Interstitial ordering on the ABC-stacked triangular lattice, with V₁, V₂, V₃ and W

The infinite ABC-stacked triangular lattice consists of the integer points (x, y, z) with x − y ≡ z mod 3, with metric R² = x² + xy + y² + 4z². Each site has an occupation n = 0 or 1, and H = Σ V nᵢnⱼ + Σ W nᵢnⱼnₖ, counting each pair once, with couplings labelled by symmetry class. The particles model guest atoms in the galleries of a layered oxide, ignoring any lower symmetry of the host. W acts on every image of the triangle (0,0,0), (1,1,0), (1,0,1) (6 per site).

class | R² | example | pairs per site
1 | 3 | (0,0,0) to (1,1,0) | 3
2 | 5 | (0,0,0) to (1,0,1) | 3
3 | 8 | (0,0,0) to (0,2,1) | 3

Bound the least energy per site E₀ at each filling θ from 0 to 1, for (V₁, V₂, V₃, W) = (3, −1, 1, 1), (8, 1, 1, 2), (4, 2, 1, 1), (4, 1, 1, −1) and (12, 6, 1, 5).

With spatial averages θ = ⟨n⟩, P = ⟨nᵢnⱼ⟩ and T = ⟨nᵢnⱼnₖ⟩, the energy per site is E = 3V₁P₁ + 3V₂P₂ + 3V₃P₃ + 6WT. An inequality that holds in every state of a small cluster can be averaged over all the cluster's symmetry images. That makes it a linear constraint on these moments in any configuration, periodic or not. Below, a, b, c, … are the values on a cluster's sites, in order, and brackets give the classes of their pairs. Coexisting domains of two structures attain the chord between their points (θ, E). Kanamori's method proves a chord to be E₀ by writing E minus the chord as a sum of nonnegative terms.

For (3, −1, 1, 1), E = 9P₁ − 3P₂ + 3P₃ + 6T. A search of periodic cells suggests these structures, with moments (θ, P₁, P₂, P₃, T):
I: the empty lattice; (0, 0, 0, 0, 0); E = 0
II: particles only at (0,0,0), with periods (1,0,1), (3,−2,−1), (1,2,−1) (4-site cell); (1/4, 0, 1/12, 0, 0); E = −1/4
III: particles only where y ≡ 0 mod 3 (3-site cell); (1/3, 0, 1/9, 1/9, 0); E = 0
IV: particles only where x + z ≡ 0 mod 2 (2-site cell); (1/2, 1/6, 1/3, 0, 1/6); E = 3/2
V: vacancies only where y ≡ 0 mod 3 (3-site cell); (2/3, 1/3, 4/9, 4/9, 2/9); E = 13/3
VI: vacancies only where y + 2z ≡ 0 mod 4 (4-site cell); (3/4, 1/2, 1/2, 2/3, 1/4); E = 13/2
VII: vacancies only where 2x + z ≡ 0 mod 6 (6-site cell); (5/6, 2/3, 2/3, 2/3, 1/2); E = 9
VIII: the full lattice; (1, 1, 1, 1, 1); E = 15

On the tetrahedron a (2,−1,0), b (0,0,0), c (1,1,0), d (1,0,1) [ad, bd, cd in class 2; abd, acd, bcd in T], L₁ = ⟨abcd + d(1−a)(1−b)(1−c)⟩ = θ − 3P₂ + 3T ≥ 0.
Chord I–II is exact, as E + θ = L₁ + 9P₁ + 3P₃ + 3T ≥ 0.
On the triangle a (0,0,0), b (1,1,0), c (1,0,1) [ab in class 1; abc in T], L₂ = ⟨ab(1−c)⟩ = P₁ − T ≥ 0.
On the octahedron a (0,0,0), b (1,1,0), c (−1,2,0), d (1,0,1), e (−1,1,1), f (0,2,1) [ab, ac, bc, de, df, ef in class 1; ad, ae, bd, bf, ce, cf in 2; af, be, cd in 3], the integer N = a+b+c+d+e+f has ⟨N⟩ = 6θ and ⟨N²⟩ = 6θ + 12P₁ + 12P₂ + 6P₃, so (N−1)(N−2) ≥ 0 gives L₃ = 1 − 6θ + 6P₁ + 6P₂ + 3P₃ ≥ 0.
Chord II–III is exact, as E − (3θ − 1) = 3L₁ + 3L₂ + L₃ ≥ 0.
On the tetrahedron a (0,0,0), b (1,1,0), c (−1,2,0), d (1,0,1) [ab, ac, bc in 1; ad, bd in 2; cd in 3; abd in T], L₄ = ⟨acd + abc + bcd(1−a) + (1−a)(1−b)(1−c)(1−d)⟩ = 1 − 4θ + 3P₁ + 2P₂ + P₃ − T ≥ 0.
Chord III–IV is exact, as E − (9θ − 3) = 3L₁ + 3L₄ ≥ 0.
On (2,−1,0), (0,0,0), (1,1,0) [all pairs in class 1], (a+b+c−1)(a+b+c−2) ≥ 0 gives L₅ = 1 − 3θ + 3P₁ ≥ 0.
On the tetrahedron a (0,0,0), b (1,1,0), c (−1,2,0), d (1,0,1) [ac, bc in 1; cd in 3; abd in T], L₆ = ⟨abcd + a(1−b)(1−c)(1−d) + (1−a)(1−c)(1−d) + (1−a)(1−b)(1−c)⟩ = 2 − 5θ + 2P₁ + P₃ + T ≥ 0.
Chord IV–V is exact, as E − (17θ − 7) = L₁ + L₅ + 3L₆ ≥ 0.
On (0,0,0), (1,1,0) [in class 1], L₇ = ⟨(1−a)(1−b)⟩ = 1 − 2θ + P₁ ≥ 0.
On (0,0,0), (1,1,0), (1,0,1) [ac, bc in class 2; abc in T], L₈ = ⟨c(1−a)(1−b)⟩ = θ − 2P₂ + T ≥ 0.
On the sites of L₃, N = a+b+c+d+e+f has ⟨N⟩ = 6θ and ⟨N²⟩ = 6θ + 12P₁ + 12P₂ + 6P₃, so (N−4)(N−5) ≥ 0 gives L₉ = 10 − 24θ + 6P₁ + 6P₂ + 3P₃ ≥ 0.
Chord V–VI is exact, as E − (26θ − 13) = L₁ + 3L₇ + 3L₈ + L₉ ≥ 0.
On (0,0,0), (1,0,1) [in class 2], L₁₀ = ⟨(1−a)(1−b)⟩ = 1 − 2θ + P₂ ≥ 0.
Chord VI–VII is exact, as E − (30θ − 16) = 3L₇ + 6L₈ + L₉ + 3L₁₀ ≥ 0.
On (0,0,0), (0,2,1) [in class 3], L₁₁ = ⟨(1−a)(1−b)⟩ = 1 − 2θ + P₃ ≥ 0.
Chord VII–VIII is exact, as E − (36θ − 21) = 9L₇ + 6L₈ + 9L₁₀ + 3L₁₁ ≥ 0.

So at chemical potential μ the ground state has θ = 1/4 for −1 < μ < 3, θ = 1/3 for 3 < μ < 9, θ = 1/2 for 9 < μ < 17, θ = 2/3 for 17 < μ < 26, θ = 3/4 for 26 < μ < 30 and θ = 5/6 for 30 < μ < 36. A linear program at fixed θ also bounds E₀, starting from the range that the one-site moment leaves each term alone (Fréchet's inequalities). The table gives its bound at the θ of II, III, IV, V, VI and VII as larger clusters are admitted, and the worst gap there, relative to the 3/2 by which IV beats a random arrangement with the same θ, which has E = 3.

θ | 1/4 | 1/3 | 1/2 | 2/3 | 3/4 | 5/6 | gap
each term alone (Fréchet) | −3/4 | −1 | −3/2 | 2 | 21/4 | 17/2 | 200%
plus L on ≤ 3 sites | −3/8 | −1/2 | 3/4 | 3 | 6 | 9 | 89%
plus L on ≤ 4 sites | −1/4 | 0 | 3/2 | 13/3 | 6 | 9 | 33%
plus L on ≤ 6 sites | −1/4 | 0 | 3/2 | 13/3 | 13/2 | 9 | 0

For (8, 1, 1, 2), E = 24P₁ + 3P₂ + 3P₃ + 12T. The candidates are:
I: θ = 0, E = 0
IX: particles only where 2x + z ≡ 0 mod 6 (6-site cell); (1/6, 0, 0, 0, 0); E = 0
II: θ = 1/4, E = 1/4
III: θ = 1/3, E = 2/3
X: particles only where y + 2z ≡ 0, 1 mod 4 (4-site cell); (1/2, 1/6, 1/6, 1/3, 0); E = 11/2
V: θ = 2/3, E = 40/3
VI: θ = 3/4, E = 37/2
VII: θ = 5/6, E = 26
VIII: θ = 1, E = 42

Chord I–IX is exact, as E = 24P₁ + 3P₂ + 3P₃ + 12T ≥ 0.
Chord IX–II is exact, as E − (3θ − 1/2) = (1/2)L₃ + 21P₁ + (3/2)P₃ + 12T ≥ 0.
Chord II–III is exact, as E − (5θ − 1) = L₁ + L₃ + 18P₁ + 9T ≥ 0.
On the sites of L₃, N = a+b+c+d+e+f has ⟨N⟩ = 6θ and ⟨N²⟩ = 6θ + 12P₁ + 12P₂ + 6P₃, so (N−2)(N−3) ≥ 0 gives L₁₂ = 1 − 4θ + 2P₁ + 2P₂ + P₃ ≥ 0.
Chord III–X is exact, as E − (29θ − 9) = L₁ + 6L₅ + 3L₁₂ + 9T ≥ 0.
On (0,0,0), (1,1,0), (1,0,1) [ab in 1; ac, bc in 2; abc in T], L₁₃ = ⟨(1−a)(1−b)(1−c)⟩ = 1 − 3θ + P₁ + 2P₂ − T ≥ 0.
On the sites of L₃, N = a+b+c+d+e+f has ⟨N⟩ = 6θ and ⟨N²⟩ = 6θ + 12P₁ + 12P₂ + 6P₃, so (N−3)(N−4) ≥ 0 gives L₁₄ = 2 − 6θ + 2P₁ + 2P₂ + P₃ ≥ 0.
Chord X–V is exact, as E − (47θ − 18) = 7L₁ + 3L₅ + 9L₁₃ + 3L₁₄ ≥ 0.
Chord V–VI is exact, as E − (62θ − 28) = 7L₁ + 9L₇ + L₉ + 9L₁₃ ≥ 0.
Chord VI–VII is exact, as E − (90θ − 49) = 18L₇ + 12L₈ + L₉ + 21L₁₀ ≥ 0.
Chord VII–VIII is exact, as E − (96θ − 54) = 24L₇ + 12L₈ + 27L₁₀ + 3L₁₁ ≥ 0.
So θ = 1/6 for 0 < μ < 3, θ = 1/4 for 3 < μ < 5, θ = 1/3 for 5 < μ < 29, θ = 1/2 for 29 < μ < 47, θ = 2/3 for 47 < μ < 62, θ = 3/4 for 62 < μ < 90 and θ = 5/6 for 90 < μ < 96. At θ = 2/3 the linear program's bound, with Fréchet's inequalities always kept, drops from 40/3 to 11 without L₁ and 37/3 without L₁₃. No other single L matters there.

For (4, 2, 1, 1), E = 12P₁ + 6P₂ + 3P₃ + 6T. The candidates are:
I: θ = 0, E = 0
IX: θ = 1/6, E = 0
III: θ = 1/3, E = 1
X: θ = 1/2, E = 4
V: θ = 2/3, E = 28/3
VI: θ = 3/4, E = 25/2
VII: θ = 5/6, E = 17
VIII: θ = 1, E = 27

Chord I–IX is exact, as E = 12P₁ + 6P₂ + 3P₃ + 6T ≥ 0.
Chord IX–III is exact, as E − (6θ − 1) = L₃ + 6P₁ + 6T ≥ 0.
Chord III–X is exact, as E − (18θ − 5) = 2L₅ + 3L₁₂ + 6T ≥ 0.
Chord X–V is exact, as E − (32θ − 12) = 4L₁ + 6L₁₃ + 3L₁₄ ≥ 0.
Chord V–VI is exact, as E − (38θ − 16) = 4L₁ + L₉ + 6L₁₃ ≥ 0.
Chord VI–VII is exact, as E − (54θ − 28) = 6L₇ + 6L₈ + L₉ + 12L₁₀ ≥ 0.
Chord VII–VIII is exact, as E − (60θ − 33) = 12L₇ + 6L₈ + 18L₁₀ + 3L₁₁ ≥ 0.
So θ = 1/6 for 0 < μ < 6, θ = 1/3 for 6 < μ < 18, θ = 1/2 for 18 < μ < 32, θ = 2/3 for 32 < μ < 38, θ = 3/4 for 38 < μ < 54 and θ = 5/6 for 54 < μ < 60.

For (4, 1, 1, −1), E = 12P₁ + 3P₂ + 3P₃ − 6T. The candidates are:
I: θ = 0, E = 0
IX: θ = 1/6, E = 0
II: θ = 1/4, E = 1/4
III: θ = 1/3, E = 2/3
IV: θ = 1/2, E = 2
XI: vacancies only at (0,0,0), with periods (1,0,1), (3,−2,−1), (1,2,−1) (4-site cell); (3/4, 1/2, 7/12, 1/2, 5/12); E = 27/4
VIII: θ = 1, E = 12

Chord I–IX is exact, as E = 6L₂ + 6P₁ + 3P₂ + 3P₃ ≥ 0.
Chord IX–II is exact, as E − (3θ − 1/2) = 6L₂ + (1/2)L₃ + 3P₁ + (3/2)P₃ ≥ 0.
On the octahedron a (0,0,0), b (1,1,0), c (−1,2,0), d (1,0,1), e (−1,1,1), f (0,2,1), add these lines, whose means follow the arrows:
  −(a + b + c + d + e + f) → −6θ
  ab + ac + bc + de + df + ef → 6P₁
  ad + ae + bd + bf + ce + cf → 6P₂
  af + be + cd → 3P₃
  −(abd + ace + ade + bcf + bdf + cef) → −6T
Over 2⁶ states the least sum is −1, so L₁₅ = 1 − 6θ + 6P₁ + 6P₂ + 3P₃ − 6T ≥ 0.
Chord II–III is exact, as E − (5θ − 1) = L₁ + 6L₂ + (1/2)L₃ + (1/2)L₁₅ ≥ 0.
Chord III–IV is exact, as E − (8θ − 2) = L₁ + 6L₂ + (3/2)L₁₂ + (1/2)L₁₅ ≥ 0.
On the tetrahedron a (2,−1,0), b (0,0,0), c (1,1,0), d (1,0,1) [ab, ac, bc in 1; ad, bd, cd in 2; abd, acd, bcd in T], L₁₆ = ⟨abc(1−d) + (1−a)(1−b)(1−c)(1−d)⟩ = 1 − 4θ + 3P₁ + 3P₂ − 3T ≥ 0.
On the sites of L₁₅, add:
  −(a + b + c + d + e + f) → −6θ
  −(ad + ae + bd + bf + ce + cf) → −6P₂
  af + be + cd → 3P₃
  abd + ace + ade + bcf + bdf + cef → 6T
Over 2⁶ states the least sum is −4, so L₁₇ = 4 − 6θ − 6P₂ + 3P₃ + 6T ≥ 0.
Chord IV–XI is exact, as E − (19θ − 15/2) = 3L₈ + (3/2)L₁₁ + 4L₁₆ + (1/2)L₁₇ ≥ 0.
Chord XI–VIII is exact, as E − (21θ − 9) = 3L₇ + 3L₈ + 3L₁₁ + 3L₁₆ ≥ 0.
So θ = 1/6 for 0 < μ < 3, θ = 1/4 for 3 < μ < 5, θ = 1/3 for 5 < μ < 8, θ = 1/2 for 8 < μ < 19 and θ = 3/4 for 19 < μ < 21.

For (12, 6, 1, 5), E = 36P₁ + 18P₂ + 3P₃ + 30T. The candidates are:
I: θ = 0, E = 0
IX: θ = 1/6, E = 0
XII: particles only where y + 2z ≡ 0 mod 4 (4-site cell); (1/4, 0, 0, 1/6, 0); E = 1/2
III: θ = 1/3, E = 7/3
X: θ = 1/2, E = 10
XIII: vacancies only where 4x + 2y − z ≡ 0 mod 9 (3-site cell); (2/3, 4/9, 1/3, 4/9, 1/9); E = 80/3
VI: θ = 3/4, E = 73/2
VII: θ = 5/6, E = 53
VIII: θ = 1, E = 87

Chord I–IX is exact, as E = 36P₁ + 18P₂ + 3P₃ + 30T ≥ 0.
Chord IX–XII is exact, as E − (6θ − 1) = L₃ + 30P₁ + 12P₂ + 30T ≥ 0.
Chord XII–III is exact, as E − (22θ − 5) = L₃ + 4L₁₆ + 18P₁ + 42T ≥ 0.
Chord III–X is exact, as E − (46θ − 13) = 6L₅ + 3L₁₂ + 4L₁₆ + 42T ≥ 0.
On a (0,1,−1), b (0,0,0), c (1,1,0), d (−1,2,0), e (1,0,1), f (−1,1,1), g (0,2,1), k (0,1,2), add:
  −(b + c + d + e + f + g) → −6θ
  −(bc + bd + cd + ef + eg + fg) → −6P₁
  −2(ab + ac + ad + ek + fk + gk) → −12P₂
  4(abc + abd + acd + efk + egk + fgk) + 3(bce + bdf + bef + cdg + ceg + dfg) → 42T
Over 2⁸ states the least sum is −6, so L₁₈ = 1 − θ − P₁ − 2P₂ + 7T ≥ 0.
Chord X–XIII is exact, as E − (100θ − 40) = 16L₁ + 32L₁₃ + 3L₁₄ + 2L₁₈ ≥ 0.
Chord XIII–VI is exact, as E − (118θ − 52) = 20L₁ + 12L₁₀ + 36L₁₃ + L₁₇ ≥ 0.
Chord VI–VII is exact, as E − (198θ − 112) = 36L₇ + 24L₈ + 72L₁₀ + L₁₇ ≥ 0.
Chord VII–VIII is exact, as E − (204θ − 117) = 36L₇ + 30L₈ + 78L₁₀ + 3L₁₁ ≥ 0.
So θ = 1/6 for 0 < μ < 6, θ = 1/4 for 6 < μ < 22, θ = 1/3 for 22 < μ < 46, θ = 1/2 for 46 < μ < 100, θ = 2/3 for 100 < μ < 118, θ = 3/4 for 118 < μ < 198 and θ = 5/6 for 198 < μ < 204.

The searches whose results were kept took 1 s.